Choosing moments to bound the energy of triafulvalene in the Pariser–Parr–Pople model

The molecule is C₆H₄, with the SMILES C1=CC1=C1C=C1. Its six carbons, numbered in that order, have one π orbital each, and the seven bonds are 1–2–3–4–5–6, 1–3 and 4–6. The Hamiltonian is H = −Σ tᵢⱼhᵢⱼ + U Σ nᵢ↑nᵢ↓ + Σ Vᵢⱼ(nᵢ − 1)(nⱼ − 1), where hᵢⱼ = Σσ (c†ᵢσ cⱼσ + h.c.) hops along a bond. The hopping tᵢⱼ is 2.6 eV on 1–2, 3–4 and 5–6, and 2.2 eV on the other bonds, with U = 8 eV. The geometry is idealized as flat, with bonds of 1.4 Å, regular rings and radial bonds from the rings; 1–3–4–6 is trans. The last sum has each pair of atoms once. At r Å apart, Vᵢⱼ is the screened form U/(2√(1 + 0.6117r²)) rounded to 0.01 eV, which at the shortest distances gives 2.70 eV at 1.40 Å, 1.71 eV at 2.70 Å and 1.27 eV at 3.82 Å.

E₀ is the lowest energy of this finite lattice model with six π electrons. Which of 12 families of constraints raise a lower bound on it most?

Bounds are rounded outwards (lower ones down, upper ones up), and in the table of candidates, shares between 1.5% and 2% are rounded down. Unless stated otherwise, gaps and percentages come from the printed numbers.

The Hückel levels are −5.711, −4.055, 0.511, 2.600 (twice) and 4.055 eV, so six free electrons close a shell below a gap of 2.089 eV, at a total of −18.51 eV. With the interaction, the best determinant found, which breaks spin symmetry with |n↑ − n↓| up to 0.36, gives E₀ ≤ −10.33792 eV, and a Lanczos vector of spin 0 over 400 determinants gives E₀ ≤ −11.87744 eV. Their difference, 1.53952 eV, serves as the correlation energy.

A ground state makes the matrix ⟨A†B⟩ positive semidefinite for A, B in any list of operators, and has ⟨A†(Σnᵢ − 6)⟩ = 0, so the least ⟨H⟩ under these conditions is a lower bound. The first list has 1, cᵢσ, nᵢ, nᵢ↑nᵢ↓, cᵢ↑cᵢ↓, the spins Sᵢ and their adjoints. Averaging over spin rotations and the four permutations of the atoms that preserve H leaves 42 unknown moments, and the bound is −17.62683 eV. No state has the optimal moments found. They make atom 1 empty, single and double with probabilities p₀ = 0.000, p₁ = 1.000 and p₂ = 0.000, for which Cauchy–Schwarz limits √(⟨h₁₂⟩² + ⟨h₁₃⟩²) to √(8p₁)(√p₀ + √p₂) = 0.00, yet they have √(1.740² + 0.498²) = 1.81.

At atom 3 the equations of motion are
  [c₃↑, H] = −2.2c₁↑ − 2.2c₂↑ − 2.6c₄↑ + 8n₃↓c₃↑ + φc₃↑,
  [n₃↓c₃↑, H] = 8n₃↓c₃↑ + φn₃↓c₃↑ − 2.2(n₃↓c₁↑ − S⁻₃c₁↓ + c†₁↓c₃↑c₃↓) − 2.2(n₃↓c₂↑ − S⁻₃c₂↓ + c†₂↓c₃↑c₃↓) − 2.6(n₃↓c₄↑ − S⁻₃c₄↓ + c†₄↓c₃↑c₃↓),
where φ = 2.7(n₁ − 1) + 2.7(n₂ − 1) + 2.7(n₄ − 1) + 1.71(n₅ − 1) + … is the potential of the other atoms.
They suggest some of these 12 candidates, each taken together with adjoints, spin-rotated images and i ↔ j:
- Hubbard operators: nᵢ↓cᵢ↑ on the 6 atoms
- spin-flip hops: c†ᵢ↑cⱼ↓ on the 7 bonds
- triplet pairs: cᵢ↑cⱼ↑ on the 7 bonds
- spin-dressed electrons: Sᶻᵢcⱼ↑ + S⁻ᵢcⱼ↓ on the 7 bonds
- charge-dressed electrons: nᵢcⱼ↑ on the 7 bonds
- pair-dressed holes: c†ⱼ↓cᵢ↑cᵢ↓ on the 7 bonds
- spin twists: Sᵢ×Sⱼ on the 7 bonds
- distant spin dressings: Sᶻᵢcₖ↑ + S⁻ᵢcₖ↓ on the 4 pairs i, k two bonds apart
- distant charge dressings: nᵢcₖ↑ on the 4 pairs i, k two bonds apart
- three-site operators: the spin-½ parts of c†cc, one factor per atom, on the 6 connected triples
- three-site density matrices: ρ ⪰ 0 on the 6 connected triples
- stationarity conditions: ⟨[H, A†B]⟩ = 0, true of any eigenstate, for A and B of the form cᵢ↑ or nᵢ↓cᵢ↑

Each round tries every candidate left. The table gives the share of the remaining gap that it closes, and the best is kept. A row ends when its family is kept. We stop after six rounds. Figures for sets whose bounds aren't printed use unrounded values.

candidate | round 1 | round 2 | round 3 | round 4 | round 5 | round 6
Hubbard operators | 77% | 62% | 51%
spin-flip hops | 6% | 51% | 0% | 0.4% | 0.1% | 0%
triplet pairs | 0% | 36% | 0% | 0.5% | 1.5% | 0%
spin-dressed electrons | 0% | 63%
charge-dressed electrons | 66% | 54% | 37% | 37% | 13%
pair-dressed holes | 54% | 32% | 33% | 33% | 11% | 4%
spin twists | 0% | 6% | 0% | 0% | 0% | 0%
distant spin dressings | 0% | 3% | 16% | 12% | 5% | 1%
distant charge dressings | 5% | 5% | 21% | 18% | 7% | 96%
three-site operators | 0% | 11% | 41% | 42%
three-site density matrices | 92%
stationarity conditions | 0% | 7% | 1% | 1% | 0% | 0.1%

round | added | moments | largest block | seconds for the kept set | E₀ ≥ | gap/correlation energy
1 | three-site density matrices | 162 | 8 | 0.2 | −12.31119 | 28%
2 | spin-dressed electrons | 183 | 8 | 0.2 | −12.03856 | 10%
3 | Hubbard operators | 194 | 8 | 0.2 | −11.95663 | 5.1%
4 | three-site operators | 380 | 17 | 0.9 | −11.92364 | 3.0%
5 | charge-dressed electrons | 460 | 21 | 1.4 | −11.91759 | 2.6%
6 | distant charge dressings | 505 | 22 | 1.6 | −11.87924 | 0.12%

The spin-dressed electrons work together with the three-site density matrices: they raise the bound by under 0.001 eV in round 1, but by 0.27263 eV in round 2. Once the three-site density matrices are in, the gain from Hubbard operators falls from 4.449 eV to 0.268 eV. Leaving one family out of the final set multiplies its gap by 2.3 (three-site density matrices), 3.2 (spin-dressed electrons), 3.1 (Hubbard operators), 7.8 (three-site operators), 24 (charge-dressed electrons) and 22 (distant charge dressings).

Here are some uncertified moments of the optima found, beside the symmetry-averaged trial state's.

moment | round 1 | round 2 | round 6 | trial state
⟨n₁⟩ | 0.961 | 0.946 | 0.943 | 0.943
⟨n₃⟩ | 1.077 | 1.108 | 1.113 | 1.113
⟨n₁↑n₁↓⟩ | 0.135 | 0.125 | 0.124 | 0.124
⟨n₃↑n₃↓⟩ | 0.205 | 0.216 | 0.226 | 0.226
⟨h₁₂⟩ | 1.488 | 1.632 | 1.683 | 1.684
⟨h₁₃⟩ | 0.605 | 0.504 | 0.464 | 0.463
⟨h₃₄⟩ | 1.638 | 1.564 | 1.593 | 1.593
⟨S₁·S₂⟩ | −0.377 | −0.456 | −0.478 | −0.478
⟨S₁·S₃⟩ | −0.049 | −0.019 | −0.014 | −0.014
⟨S₃·S₄⟩ | −0.440 | −0.408 | −0.414 | −0.414

With the multipliers checked in interval arithmetic, the families kept give −11.87924 ≤ E₀ ≤ −11.87744 eV.